The occupation of 4π in KO from density matrices under an energy cap

KO has a bond of 2.35 Å, with z pointing from K to O. Ĥ is the Coulomb Hamiltonian of 5 electrons (22 more are frozen) in 8 orbitals: 8σ² 3π³ of Hartree–Fock (ROHF) in def2-TZVP, and the 5 virtual combinations with the largest summed exchange integrals with them. Its rounded integrals define a finite-basis problem, not the continuum one. Energies are in mEh, with totals counted from E(ROHF) = −673.997 Eh. The spin-averaged Fock levels are 8σ −327 (98% on O), 3π −317/−52, 4π 4095/4326, 9σ 4264 and 1δ 4419/4426. Percentages are uncertified weights of orbitals on atoms and, below, of vectors in excitations i → a of the ROHF determinant (only the largest are listed).

ψ is the lowest of 252 ²B₂ states (in C₂v), and A is the occupation of 4π, the number of electrons in that shell. Operators are projected on these states. Enclose ⟨A⟩ in ψ by semidefinite programs over the 319 elements of the spin-averaged one- and two-electron density matrices, given the electron number N, the spin S and an upper bound U on the energy. Only the mean of S² is imposed, which is weaker than working in the state of largest S_z. Bounds are rounded outwards. Widths are taken from the printed bounds; other table entries, intermediate steps and diagnostics use unrounded values.

The one-electron matrix of A has the rounded eigenvalues 0 (×6), 1 (×2). Filling the unrounded ones from either end with 3 up spins and 2 down spins gives A₋ = 0 ≤ A ≤ A₊ = 4. Every state has ⟨O†O⟩ ≥ 0 for O ~ aa (D), a†a† (Q) and a†a (G), and ⟨O†O + OO†⟩ ≥ 0 for aaa (T1) and a†aa (T2). For O ~ a†a that keep its spin and spatial symmetry, the eigenstate ψ also obeys 5 Brillouin equations ⟨[Ĥ, O]⟩ = 0 (B) and, being the lowest, stability, ⟨[O†, [Ĥ, O]]⟩ ≥ 0 (St). So ⟨A⟩ lies between the extremes of A over all density matrices that pass these tests and have ⟨Ĥ⟩ ≤ U; no gap is needed. With U = −33.54, from full CI, verified dual solutions give these intervals, whose widths are in units of 0.00347, the distance from ROHF's 0 to the uncertified true 0.00347:
conditions | largest block | seconds | energy ≥ | ⟨A⟩ | width
D and occupations ≤ 2 | 13 | 0.38 | −186 | [A₋, 0.083] | 24
DQ | 13 | 0.52 | −135 | [A₋, 0.067] | 19
DQG | 18 | 1.1 | −40.0 | [0.0010, 0.0102] | 2.7
DQG + B | 18 | 1.0 | −40.0 | [0.0010, 0.0102] | 2.7
DQG + T1 + T2 | 132 | 26 | −35.3 | [0.0018, 0.0063] | 1.3
DQG + T1 + T2 + B | 132 | 27 | −35.3 | [0.0018, 0.0063] | 1.3

B removes under 3% of the DQG width. It cannot raise the energy bound, since the relaxed set is closed under orbital rotations. T1 and T2 take the distance from that bound to U from 6.46 to 1.76, for which a square-root law predicts a width of 0.0092×√(1.76/6.46) ≈ 0.0048; it is 0.0045. Keeping occupations between 0 and 2, DQG + B gives [A₋, 0.049] without D, [A₋, 0.022] without Q and [A₋, 0.067] without G.

On states of this N and S, with the squares O†O sorted by O's spin, the DQG certificates read, with rounded multipliers, A − 0.0010 ⪰ 0.000159(U − Ĥ) + squares, whose mean in ψ includes 44% from singlet G, 34% from triplet D and 16% from triplet G; and 0.0102 − A ⪰ 0.000572(U − Ĥ) + squares, whose mean in ψ includes 44% from singlet G, 20% from singlet D and 19% from triplet G. DQG's extreme one-electron density matrices (uncertified) differ most in:
element | of A | at the minimum | in ψ | at the maximum
3π (one orbital) | 0 | 1.107 | 0.999 | 1.187
8σ | 0 | 1.988 | 1.997 | 1.976
4π (one orbital) | 1 | 0.001 | 0.002 | 0.006
3π–4π | 0 | 0.0005 | 0.002 | 0.005
The minimum has |⟨[Ĥ, O]⟩| = 6.1 for the rotation of 3π into 4π, and a violated doublet T2 condition, led by a†(9σ) a(4π) a(3π). The maximum has |⟨[Ĥ, O]⟩| = 16 for the rotation of 3π into 4π, and a violated doublet T2 condition, led by a†(4π) a(4π) a(3π).

Looser caps give these intervals, beside the extremes over genuine states under the same cap:
cap U | all ²B₂ states (uncertified) | DQG | DQG + B | DQG + B + St
none | – | [A₋, A₊] | [A₋, 4.00] | [A₋, 2.54]
0 (ROHF) | [0.000, 0.020] | [A₋, 0.025] | [A₋, 0.025] | [A₋, 0.025]
−33.4 (CISD) | [0.0029, 0.0041] | [0.0009, 0.0103] | [0.0009, 0.0103] | [0.0009, 0.0103]
−33.54 (full CI) | [0.00336, 0.00358] | [0.0010, 0.0102] | [0.0010, 0.0102] | [0.0010, 0.0102]

With no cap, B and St leave 64% of DQG's interval, and B alone 100%.